A quantum dot of ten unit cubes in two layers

Layer 1:
A · · · ·
B C D E ·

Layer 2:
· · · · ·
F G H I J

Layers are stacked along z, with x to the right and y up the page. Bound the lowest eigenvalue λ of the continuum −∇² in the union of A to J, with ψ = 0 on its surface. How much does λ rise when one cube is removed?

Bounds, including those on each rise, are rounded outwards (lower ones down, upper ones up). Gaps and rises come from the printed bounds.

Enlarging the dot lowers λ, so the enclosing 5×2×2 box gives λ ≥ π²(1/25 + 1/4 + 1/4) ≥ 5.329. The ball of the same volume 10, with a radius just under 1.3366, lies lower too (Faber–Krahn), so λ ≥ π²/1.3366² ≥ 5.524. Along a wall-to-wall chord of length ℓ, the kinetic energy is at least π²/ℓ² per unit probability. Summed over the axis-parallel chords through a point, 1/ℓ² is 1/16 + 1/4 + 1/4 = 9/16 in B; 1/25 + 1/4 + 1 = 129/100 in F, G, H and I; 1/16 + 1/4 + 1 = 21/16 in C, D and E; 1/25 + 1 + 1 = 51/25 in J; 1/4 + 1 + 1 = 9/4 in A. So λ ≥ 9π²/16 ≥ 5.551.

A plane section, which costs at least its own lowest level (certified separately), can replace two of the chords. Each cube then pays for its section and for the chord normal to it.

normal | sections and their lower bounds | a cheapest cube | λ ≥
x | ABF 9.58; CG, DH, EI 12.33; J 19.73 | F: 9.58 + π²/25 | 9.97
y | BCDEFGHIJ 3.05; A 19.73 | B: 3.05 + π²/4 | 5.51
z | ABCDE 9.31; FGHIJ 10.26 | B: 9.31 + π²/4 | 11.77

The inscribed 4×1×2 box BCDEFGHI gives λ ≤ 21π²/16 ≤ 12.96. A better trial state mixes the normalized ground states of three boxes, each extended by zero: u₁ on BCDEFGHI (4×1×2, level 12.96), u₂ on FGHIJ (5×1×1, level 20.14) and u₃ on AB (1×2×1, level 22.21). Where they overlap, (∫uᵢuⱼ, ∫∇uᵢ·∇uⱼ) is (0.558, 7.11) for u₁u₂; (0.0864, 0.481) for u₁u₃. These are rounded to the safe side, and ψ = 50u₁ + u₂ + 3u₃ has ∫ψ² ≥ 2591.72 and ∫|∇ψ|² ≤ 33475.33, so λ ≤ 12.92.

Hersch's method gives each shared face its own number p, and adds p∫ψ² over that face to the energy on one side and −p∫ψ² on the other, which changes nothing in total. Each cube then separates into intervals with these Robin coefficients at their ends (∞ at walls), and λ is at least the lowest cube's level. The table gives each interval's two coefficients and its ground state, with rounded constants and coordinates measured within the cube, and adds up the exact levels, each rounded down.

cube | x ends: ground state | y | z | level ≥
A | (∞, ∞): sin(πx) | (−2.7, ∞): sinh(2.67(1−y)) | (∞, ∞): sin(πz) | 9.86 − 7.16 + 9.86 = 12.56
B | (∞, 0.3): sin(1.74x) | (∞, 2.7): sin(2.41y) | (∞, 0.7): sin(1.92z) | 3.03 + 5.81 + 3.68 = 12.52
C | (−0.3, 0.2): cosh(0.407(1−x) + 0.54) | (∞, ∞): sin(πy) | (∞, 0.2): sin(1.69z) | −0.17 + 9.86 + 2.85 = 12.54
D | (−0.2, 0.8): cos(0.604x + 0.32) | (∞, ∞): sin(πy) | (∞, −0.1): sin(1.50z) | 0.36 + 9.86 + 2.26 = 12.48
E | (−0.8, ∞): sin(0.759(1−x)) | (∞, ∞): sin(πy) | (∞, −0.1): sin(1.50z) | 0.57 + 9.86 + 2.26 = 12.69
F | (∞, −0.3): sin(1.35x) | (∞, ∞): sin(πy) | (−0.7, ∞): sin(0.921(1−z)) | 1.82 + 9.86 + 0.84 = 12.52
G | (0.3, 0.4): cos(0.812x − 0.35) | (∞, ∞): sin(πy) | (−0.2, ∞): sin(1.43(1−z)) | 0.65 + 9.86 + 2.05 = 12.56
H | (−0.4, 0.7): sin(0.135(1−x) + 0.19) | (∞, ∞): sin(πy) | (0.1, ∞): sin(1.63(1−z)) | 0.01 + 9.86 + 2.66 = 12.53
I | (−0.7, 2.7): sin(0.257(1−x) + 0.095) | (∞, ∞): sin(πy) | (0.1, ∞): sin(1.63(1−z)) | 0.06 + 9.86 + 2.66 = 12.58
J | (−2.7, ∞): sinh(2.67(1−x)) | (∞, ∞): sin(πy) | (∞, ∞): sin(πz) | −7.16 + 9.86 + 9.86 = 12.56

Hence λ ≥ 12.48, set by D, which beats the planes' 11.77. Subdividing tightens this. Each row below uses the optimal p on its grid for the lower bound, and Rayleigh–Ritz with piecewise triquadratic functions for the upper one. Graded parts grow as 1:3:5 from both ends.

parts per side | numbers p | functions | lower | upper | gap/upper | time
1 | 12 | 25 | 12.55 | 12.99 | 3.4% | 10 ms
2 equal | 168 | 387 | 12.64 | 12.88 | 1.9% | 40 ms
4 equal | 1632 | 4039 | 12.723 | 12.801 | 0.61% | 0.3 s
4 graded | 1632 | 4039 | 12.744 | 12.802 | 0.45% | 0.3 s
6 graded | 5832 | 14795 | 12.765 | 12.791 | 0.20% | 1.7 s

Removing a cube can only raise λ. The same method encloses the new level, here for seven of the cubes, favouring the well-occupied ones, beside the (uncertified) probability that each held before. Rises are measured from [12.765, 12.791].

removed | probability | lower | upper | rise
C | 22% | 14.32 | 14.39 | 11% to 13%
D | 17% | 13.76 | 13.94 | 7.5% to 9.3%
E | 3.7% | 13.01 | 13.11 | 1.7% to 2.8%
F | 6.4% | 13.28 | 13.32 | 3.8% to 4.4%
G | 20% | 14.32 | 14.39 | 11% to 13%
H | 17% | 13.74 | 13.92 | 7.4% to 9.1%
J | <0.1% | 12.76 | 12.83 | at most 0.51%